9 repelling beads joined by 12 springs

Classical beads a to i move in three dimensions. Each of the springs ab, ad, af, ai, bc, cd, ce, ci, ef, eh, fg, gh has the energy r²/2, and each of the 36 pairs of beads adds 1/r, r being their distance. Springs can cross. Enclose the lowest energy E₀.

Bounds are rounded outwards (lower ones down, upper ones up), the best c down, and energies in other dimensions up. Unless stated otherwise, gaps come from the printed bounds, and shares of the gap are rounded so that they add up.

For any w > 0, 1/r ≥ m(w) − wr²/2 with m = (3/2)w^(1/3), and equality at w = 1/r³. Giving each pair a weight w leaves Σ m(w) plus a quadratic form in the positions, with the matrix Ω = L − L(w), where L is the springs' graph Laplacian and L(w) that of the weights. So Ω ⪰ 0 proves E₀ ≥ Σ m(w).

Equal weights. The degrees are 4, 2, 4, 2, 3, 3, 2, 2, 2, and det(λ − L) = λ(λ − 2)²(λ³ − 9λ² + 20λ − 9)(λ³ − 11λ² + 38λ − 41). Its lowest nonzero root, 0.6023, must cover the eigenvalue 9w of L(w), so w = 0.06692 (rounded down) and E₀ ≥ 21.92.

Paths. There are 12, 16, 8 pairs at graph distances D = 1, 2, 3. Try w = c/D³. By Cauchy–Schwarz a pair's r² is at most D times the sum of r² along a shortest path, so it loads each spring there by c/D², shared equally among such paths. The loads, divided by c, are
af ce: 1 + 5/4 + 4/9 = 2.6944
eh fg: 1 + 2/4 + 4/9 = 1.9444
ef: 1 + 3/4 + 1/9 = 1.8611
ab ad ai bc cd ci: 1 + (7/3)/4 + 1/9 = 1.6944
gh: 1 + 1/4 + 1/9 = 1.3611
Loads up to 1 keep Ω ⪰ 0, so c ≈ 0.3711. The unrounded c gives m ≈ 1.0780, 0.5390, 0.3593 and E₀ ≥ 24.43. Testing Ω directly allows c = 0.4977, for 26.94.

Free weights. E is convex in the Gram matrix of the beads, so its minimum in 8 dimensions is easy to find, and its unrounded distances give the best w, here rounded down.
pairs | D | r | w | m | r in 3D
ab ad ai bc cd ci | 1 | 1.228 | 0.539 | 1.2207 | 1.22–1.26
af ce | 1 | 1.550 | 0.268 | 0.9671 | 1.56
ef | 1 | 1.202 | 0.576 | 1.2481 | 1.21
eh fg | 1 | 1.294 | 0.461 | 1.1588 | 1.30
gh | 1 | 1.119 | 0.714 | 1.3407 | 1.12
ac | 2 | 1.232 | 0.535 | 1.2177 | 1.23
ae cf | 2 | 1.971 | 0.13 | 0.7599 | 1.98
ag ch | 2 | 2.845 | 0.0434 | 0.5271 | 2.86
bd bi di | 2 | 1.610 | 0.239 | 0.9309 | 1.36–2.06
be bf de df ei fi | 2 | 2.343 | 0.0777 | 0.6401 | 2.13–2.73
eg fh | 2 | 1.738 | 0.19 | 0.8623 | 1.74
ah cg | 3 | 3.077 | 0.0343 | 0.4874 | 3.09
bg bh dg dh gi hi | 3 | 3.530 | 0.0227 | 0.4247 | 3.28–3.99
Ω has the diagonal 1.372, 0.243, 1.372, 0.243, 1.142, 1.142, 0.489, 0.489, 0.243, and exact elimination finds only the positive pivots 1.37, 0.09, 0.268, 0.008, 0.351, 0.05, 0.006, 0.001. So E₀ ≥ 29.83. Weights of 14 digits (<0.01 s) give 29.85, and with the best of 150 descents in 3D,
29.85 ≤ E₀ ≤ 30.05.

Relative to the upper bound, the gap is 27% with equal weights, 19% with paths, 10% with the best c and 0.67% with free weights. The relaxed optimum spans 4 dimensions (numerically), with Σx² = 15.9, 2.11, 1.30, 1.30 along its principal axes. The trial has Σx² = 16.5, 2.12, 2.11. Of the gap, from unrounded values, 0.1% is the quadratic form Ω, and the tangents lose 99.9%, led by the rows of bd (59.0%), be (27.9%) and bg (11.9%). The best energies found in 1D (35.56) and in 2D (30.87) obey the same bound.